Squares of spin sums for a Heisenberg magnet on a graph of five sites and seven bonds

Site i has spin sᵢ and spin vector Sᵢ (ħ = 1). Enclose the lowest eigenvalue E₀ of
  (a) H = S₁·S₂ + S₁·S₃ + S₂·S₃ + S₂·S₄ + S₂·S₅ + S₃·S₄ + S₃·S₅, with all spins 1
  (b) H = S₁·S₂ + 2S₁·S₃ + 3S₂·S₃ + 3S₂·S₄ + 3S₂·S₅ + 2S₃·S₄ + 2S₃·S₅, with all spins 5/2
  (c) H = 3S₁·S₂ + S₁·S₃ + 4S₂·S₃ + 3S₂·S₄ + 3S₂·S₅ + S₃·S₄ + S₃·S₅, with spin 5/2 on sites 1, 4 and 5; 2 on sites 2 and 3

Bounds are rounded outwards (lower ones down, upper ones up). Percentages come from the rounded numbers as printed, and those for product states are rounded up.

(a) Each Sᵢ² is a number, so any diagonal may be added to the matrix of couplings. The diagonal (2, 2, 2, 2, 2) makes it positive semidefinite:
  2H + 2S₁² + 2S₂² + 2S₃² + 2S₄² + 2S₅² = (1/2)(2S₁ + S₂ + S₃)² + (1/2)(S₂ + S₃ + 2S₄)² + (S₂ + S₅)² + (S₃ + S₅)².
So E₀ ≥ −[2·2 + 2·2 + 2·2 + 2·2 + 2·2]/2 = −10. Not every square can vanish:
  (2S₁ + S₂ + S₃)² ≥ 2. With A = S₁ and B = S₂ + S₃ it equals 2(A + B)² + 2A² − B², which is least when A + B, A and B have the spins 0, 1 and 1.
  (S₂ + S₃ + 2S₄)² ≥ 2. With A = S₂ + S₃ and B = S₄ it equals 2(A + B)² − A² + 2B², which is least when the spins are 0, 1 and 1.
This adds [(1/2)·2 + (1/2)·2]/2, and E₀ ≥ −9.

For an upper bound, take coherent spins in a plane, with sites 1 to 5 at 0°, 180°, 180°, 0°, 0°. Each bond gives its coupling times sᵢsⱼ times a cosine. Leaving out any zeros, ⟨H⟩ = −1 − 1 + 1 − 1 − 1 − 1 − 1 = −5. For classical vectors of lengths sᵢ the same identity gives H ≥ −5, so this is a classical ground state.

To do better, take the state with
  S₁ + S₄ + S₅ (spin 3) and S₂ + S₃ (spin 2) coupled to spin 1 up, with scalar product −8 and ⟨S₁ᶻ⟩ = ⟨S₄ᶻ⟩ = ⟨S₅ᶻ⟩ = 2/3, ⟨S₂ᶻ⟩ = ⟨S₃ᶻ⟩ = −1/2
In a group of sites at its largest spin p, Sᵢ acts as sᵢ/p times the group's spin, and an inner bond gives sᵢsⱼ. The moments follow from a rule: if spins p and q are coupled to total spin S with Sᶻ = S, the first has the mean z component [S(S+1) + p(p+1) − q(q+1)]/(2S + 2). This gives ⟨H⟩ = −4/3 − 4/3 + 1 − 4/3 − 4/3 − 4/3 − 4/3 = −7.

Hence −9 ≤ E₀ ≤ −7, a gap of 29% of the trial energy's depth below the spectrum's mean (at 0). Numerically (uncertified) E₀ ≈ −7.0000, so the lower bound has all of the slack.

(b) The diagonal (3, 4, 3, 5, 5) makes the couplings positive semidefinite:
  2H + 3S₁² + 4S₂² + 3S₃² + 5S₄² + 5S₅² = (1/3)(3S₁ + S₂ + 2S₃)² + (1/5)(3S₂ + 2S₃ + 5S₄)² + (1/5)(3S₂ + 2S₃ + 5S₅)² + (1/15)(S₂ − S₃)².
So E₀ ≥ −[3·(35/4) + 4·(35/4) + 3·(35/4) + 5·(35/4) + 5·(35/4)]/2 = −175/2 = −87.5. Also
  (S₂ − S₃)² ≥ 5. With A = S₂ and B = S₃ it equals −(A + B)² + 2A² + 2B², which is least when the spins are 5, 5/2 and 5/2.
This adds [(1/15)·5]/2, and E₀ ≥ −262/3 ≥ −87.3334.

For an upper bound, take coherent spins in a plane, with sites 1 to 5 at 0°, 180°, 180°, 0°, 0°. Then ⟨H⟩ = (25/4)·(−1) + (25/2)·(−1) + 75/4 + (75/4)·(−1) + (75/4)·(−1) + (25/2)·(−1) + (25/2)·(−1) = −125/2 = −62.5. For classical vectors the same identity gives H ≥ −125/2, so this is a classical ground state.

To do better, take the state with
  S₁ + S₄ + S₅ (spin 15/2) and S₂ + S₃ (spin 5) coupled to spin 5/2 up, with scalar product −85/2 and ⟨S₁ᶻ⟩ = ⟨S₄ᶻ⟩ = ⟨S₅ᶻ⟩ = 85/42, ⟨S₂ᶻ⟩ = ⟨S₃ᶻ⟩ = −25/14
This gives ⟨H⟩ = −85/12 + 2·(−85/12) + 3·(25/4) + 3·(−85/12) + 3·(−85/12) + 2·(−85/12) + 2·(−85/12) = −220/3 ≤ −73.3333.

Hence −87.3334 ≤ E₀ ≤ −73.3333, a gap of 19% of the trial energy's depth below the spectrum's mean (at 0). Numerically E₀ ≈ −74.4642, so the lower bound has 92% of the slack.

(c) The diagonal (2, 12, 3/2, 5/2, 5/2) makes the couplings positive semidefinite:
  2H + 2S₁² + 12S₂² + (3/2)S₃² + (5/2)S₄² + (5/2)S₅² = (1/2)(2S₁ + 3S₂ + S₃)² + (1/10)(6S₂ + 2S₃ + 5S₄)² + (1/10)(6S₂ + 2S₃ + 5S₅)² + (1/20)(S₂ + 2S₃)² + (1/4)S₂².
So E₀ ≥ −[2·(35/4) + 12·6 + (3/2)·6 + (5/2)·(35/4) + (5/2)·(35/4)]/2 = −569/8 = −71.125. Also
  (S₂ + 2S₃)² ≥ 6. With A = S₂ and B = S₃ it equals 2(A + B)² − A² + 2B², which is least when the spins are 0, 2 and 2.
  S₂² ≥ 6, as its spin is at least 2.
This adds [(1/20)·6 + (1/4)·6]/2, and E₀ ≥ −70.225.

For an upper bound, take coherent spins in a plane, with sites 1 to 5 at 0°, 210°, 90°, 0°, 0°. Then ⟨H⟩ = 15·(−√3/2) + 16·(−1/2) + 15·(−√3/2) + 15·(−√3/2) = −8 − 45√3/2 ≤ −46.9711. For classical vectors the same identity gives H ≥ −391/8, so no product state is more than 4.1% deeper.

To do better, take the state with
  S₁ + S₃ + S₄ + S₅ (spin 19/2) and S₂ coupled to spin 15/2 up, with scalar product −21 and ⟨S₁ᶻ⟩ = ⟨S₄ᶻ⟩ = ⟨S₅ᶻ⟩ = 1575/646, ⟨S₂ᶻ⟩ = −30/17, ⟨S₃ᶻ⟩ = 630/323
This gives ⟨H⟩ = 3·(−105/19) + 5 + 4·(−84/19) + 3·(−105/19) + 3·(−105/19) + 5 + 5 = −996/19 ≤ −52.4210.

Hence −70.225 ≤ E₀ ≤ −52.4210, a gap of 34% of the trial energy's depth below the spectrum's mean (at 0). Numerically E₀ ≈ −55.0926, so the lower bound has 85% of the slack.